Counting the levels of a potential that changes its power

In the continuum in three dimensions, H = −∇² + V(r) (ħ = 1, mass ½), with V(r) = 0.5√(1 + r⁴). For E = 10, 8 and 5, limit the number N(ℓ) of levels below E with angular momentum ℓ, and the total Σ(2ℓ + 1)N(ℓ).

Limits and their constants are rounded outwards to the digits shown (lower ones down, upper ones up), before being turned into whole counts. The tables' limits and the percentages come from the printed numbers.

In t = ln r, N(ℓ) counts the levels of −d²/dt² − q below −λ², where λ = ℓ + ½ and q = r²(E − V). At E = 10, q = 10r² − 0.5r²√(1 + r⁴), which peaks at r ≈ 3.2 and vanishes at 4.47. As q ≤ 49.76 ≤ 7.5², only ℓ ≤ 6 can count (Hardy). Each nodal interval needs its own share of ∫q₊^p dt, where q₊ = max(q, 0) (Bargmann for p = 1, otherwise Glaser–Martin–Grosse–Thirring):
∫q₊ dt ≈ 49.476, times 1/2, gives N ≤ 24.74/λ
∫q₊² dt ≈ 1643.3, times 3/16, gives N ≤ 308.2/λ³
∫q₊⁴ dt ≈ 2791600, times 945/8192, gives N ≤ 322100/λ⁷
∫√q₊ dt ≈ 11.009, times 2/π, gives N ≤ 7.01, as V is monotonic (Calogero–Cohn)
Solvable wells in t, with y ∝ r^b, give both limits. Morse's c + A(2y − y²) has ⌈(√A − √(λ² − c))/|b| − ½⌉ levels. A negative count means none. Interval arithmetic proves:
(a) Aimed at ℓ = 4, y = (r/3.2)² allows q ≥ −5.87 + 55(2y − y²), so N ≥ ⌈3.208 − √(λ² + 5.87)/2⌉.
(b) Aimed at ℓ = 0, y = (r/3)² allows q ≥ −0.05 + 44(2y − y²), so N ≥ ⌈2.816 − √(λ² + 0.05)/2⌉.
(c) Aimed at ℓ = 0, y = (r/3.2)² allows q ≤ 51(2y − y²), so N ≤ ⌈3.071 − λ/2⌉.
The table has the three integral limits that depend on λ, which are to be rounded down, and the lettered ones, which are to be rounded up. Then come the range that all the limits prove, Calogero and Cohn's included, and the true N from a validated node count.
ℓ | p=1 | p=2 | p=4 | (a) | (b) | (c) | proved | N
0 | 49.5 | 2470 | 41300000 | 1.97 | 2.54 | 2.83 | 3 | 3
1 | 16.5 | 91.4 | 18900 | 1.78 | 2.05 | 2.33 | 3 | 3
2 | 9.90 | 19.8 | 528 | 1.46 | 1.56 | 1.83 | 2 | 2
3 | 7.07 | 7.19 | 50.1 | 1.07 | 1.06 | 1.33 | 2 | 2
4 | 5.50 | 3.39 | 8.62 | 0.65 | 0.56 | 0.83 | 1 | 1
5 | 4.50 | 1.86 | 2.12 | 0.20 | 0.06 | 0.33 | 1 | 1
6 | 3.81 | 1.13 | 0.66 | −0.27 | −0.44 | −0.17 | 0 | 0
The total is exactly 3 + 9 + 10 + 14 + 9 + 11 = 56. For ℓ ≤ 6, Bargmann alone allows 319, and all the integrals 150. Numerically, as λ rises from ½, N drops at λ ≈ 2.02, 4.04 and 6.05. These have Σλ ≈ 12.11 and Σλ³ ≈ 295.6, which are 49% and 96% of their Lieb–Thirring limits, 24.74 and 308.2.

At E = 8, q = 8r² − 0.5r²√(1 + r⁴), which peaks at r ≈ 2.8 and vanishes at 4.00. As q ≤ 31.76 ≤ 6.5², only ℓ ≤ 5 can count. The integrals are about 31.504, 667.97, 462320 and 8.7765, so N ≤ 15.76/λ, 125.3/λ³, 53340/λ⁷ and 5.59.
(a) Aimed at ℓ = 0, y = (r/2.8)² allows q ≥ −0.12 + 31(2y − y²), so N ≥ ⌈2.283 − √(λ² + 0.12)/2⌉.
(b) Aimed at ℓ = 0, y = (r/2.9)² allows q ≤ 33(2y − y²), so N ≤ ⌈2.373 − λ/2⌉.
ℓ | p=1 | p=2 | p=4 | (a) | (b) | proved | N
0 | 31.6 | 1010 | 6830000 | 1.97 | 2.13 | 2–3 | 3
1 | 10.6 | 37.2 | 3130 | 1.51 | 1.63 | 2 | 2
2 | 6.31 | 8.02 | 87.4 | 1.02 | 1.13 | 2 | 2
3 | 4.51 | 2.93 | 8.30 | 0.52 | 0.63 | 1 | 1
4 | 3.51 | 1.38 | 1.43 | 0.02 | 0.13 | 1 | 1
5 | 2.87 | 0.76 | 0.36 | −0.48 | −0.37 | 0 | 0
The total, 35, is bracketed by 2 + 6 + 10 + 7 + 9 = 34 and 3 + 6 + 10 + 7 + 9 = 35.

At E = 5, q = 5r² − 0.5r²√(1 + r⁴), which peaks at r ≈ 2.2 and vanishes at 3.15. As q ≤ 12.26 ≤ 4.5², only ℓ ≤ 3 can count. The integrals are about 12.063, 98.719, 10182 and 5.4153, so N ≤ 6.032/λ, 18.51/λ³, 1175/λ⁷ and 3.45.
(a) Aimed at ℓ = 0, y = (r/2.2)² allows q ≥ −0.16 + 12(2y − y²), so N ≥ ⌈1.232 − √(λ² + 0.16)/2⌉.
(b) Aimed at ℓ = 0, y = (r/2.3)² allows q ≤ 13(2y − y²), so N ≤ ⌈1.303 − λ/2⌉.
ℓ | p=1 | p=2 | p=4 | (a) | (b) | proved | N
0 | 12.1 | 149 | 151000 | 0.91 | 1.06 | 1–2 | 1
1 | 4.03 | 5.49 | 68.8 | 0.45 | 0.56 | 1 | 1
2 | 2.42 | 1.19 | 1.93 | −0.04 | 0.06 | 0–1 | 0
3 | 1.73 | 0.44 | 0.19 | −0.53 | −0.44 | 0 | 0
The total, 4, is bracketed by 1 + 3 = 4 and 2 + 3 + 5 = 10.